Inner projections for two particles on a sphere, with softened dipolar repulsion

Two spin-½ fermions on the surface of a sphere in ℝ³ have H = −½(∇₁² + ∇₂²) + V, with V = 10/(1 + r³) along the chord r, for unit radius. E is the second level of symmetry ³Dᵉ, whose states are functions of r times x₁y₁ − x₂y₂.

Bounds are rounded outwards (lower ones down, upper ones up). Gaps come from the printed numbers.

Write the state as f(r) times the free state with orbital momenta 0 and 2. On f, H = 3 + K + V, and means ⟨…⟩ have the weight r³(4 − r²) on [0, 2]. Here Krᵏ = ¼k(k + 6) rᵏ − k(k + 2) rᵏ⁻², so Kr² = −8 + 4r² and Kr³ = −15r + (27/4)r³. Its levels are 0, 4, 10, 18, … ⟨Krᵏ⟩ = 0 and ⟨r⟩ = 48/35 give ⟨r²⟩ = 2, ⟨r³⟩ = 64/21, ⟨r⁴⟩ = 24/5, ⟨r⁵⟩ = 256/33, ⟨r⁶⟩ = 64/5, ⟨r⁷⟩ = 3072/143, ⟨r⁸⟩ = 256/7 and ⟨r⁹⟩ = 4096/65.

Schwarz's inequality gives V ≥ |g⟩⟨g|/⟨g²/V⟩ for any g. Choosing g = (K − ε)f makes this weaker repulsion solvable: it lifts as many of K's levels above ε as the quadratic form G = ⟨fg⟩ + ⟨g²/V⟩ has negative directions. Try f = 1 − (1/2)r², with Kf = 4 − 2r² and 1/V = (1 + r³)/10:
⟨f²⟩ = ⟨1 − r² + (1/4)r⁴⟩ = 1 − 2 + 6/5 = 1/5
⟨(1 + r³)f²⟩ = ⟨1 − r² + r³ + (1/4)r⁴ − r⁵ + (1/4)r⁷⟩ = 12923/15015.
So G = (12923/150150)(ε − 4)² − (1/5)(ε − 4), negative from 4.000 to 6.324. Hence E − 3 ≥ 6.323.

At ε = 7.708, one of two levels must be lifted:
f = 1 + 1.884r² − 1.458r³
g = −22.78 + 21.87r − 6.985872r² + 1.396764r³
⟨fg⟩ ≈ −4.41275
⟨g²/V⟩ ≈ 4.41226.
G ≈ −0.00049 < 0, so E − 3 ≥ 7.708. Bazley's projection on 2, 3, 4, 8 and 16 of K's eigenfunctions gives 7.316, 7.7330, 7.7369, 7.7379870 and 7.737993169.

Building f from the first n of 1, r², r³, …, with Rayleigh–Ritz in the same, encloses E − 3. Gaps are relative to V's shift of this level, about 3.74.
n | lower | upper | gap | time
3 | 7.708 | 7.750 | 1.1% | 10 ms
4 | 7.7349 | 7.7386 | 0.099% | 20 ms
6 | 7.737942 | 7.737998 | 0.0015% | 30 ms
8 | 7.73799289 | 7.73799319 | 8.0×10⁻⁶% | 40 ms
12 | 7.7379931687 | 7.7379931704 | 4.5×10⁻⁸% | 70 ms
So, with Bazley's lower bound, 10.737993169 ≤ E ≤ 10.7379931704.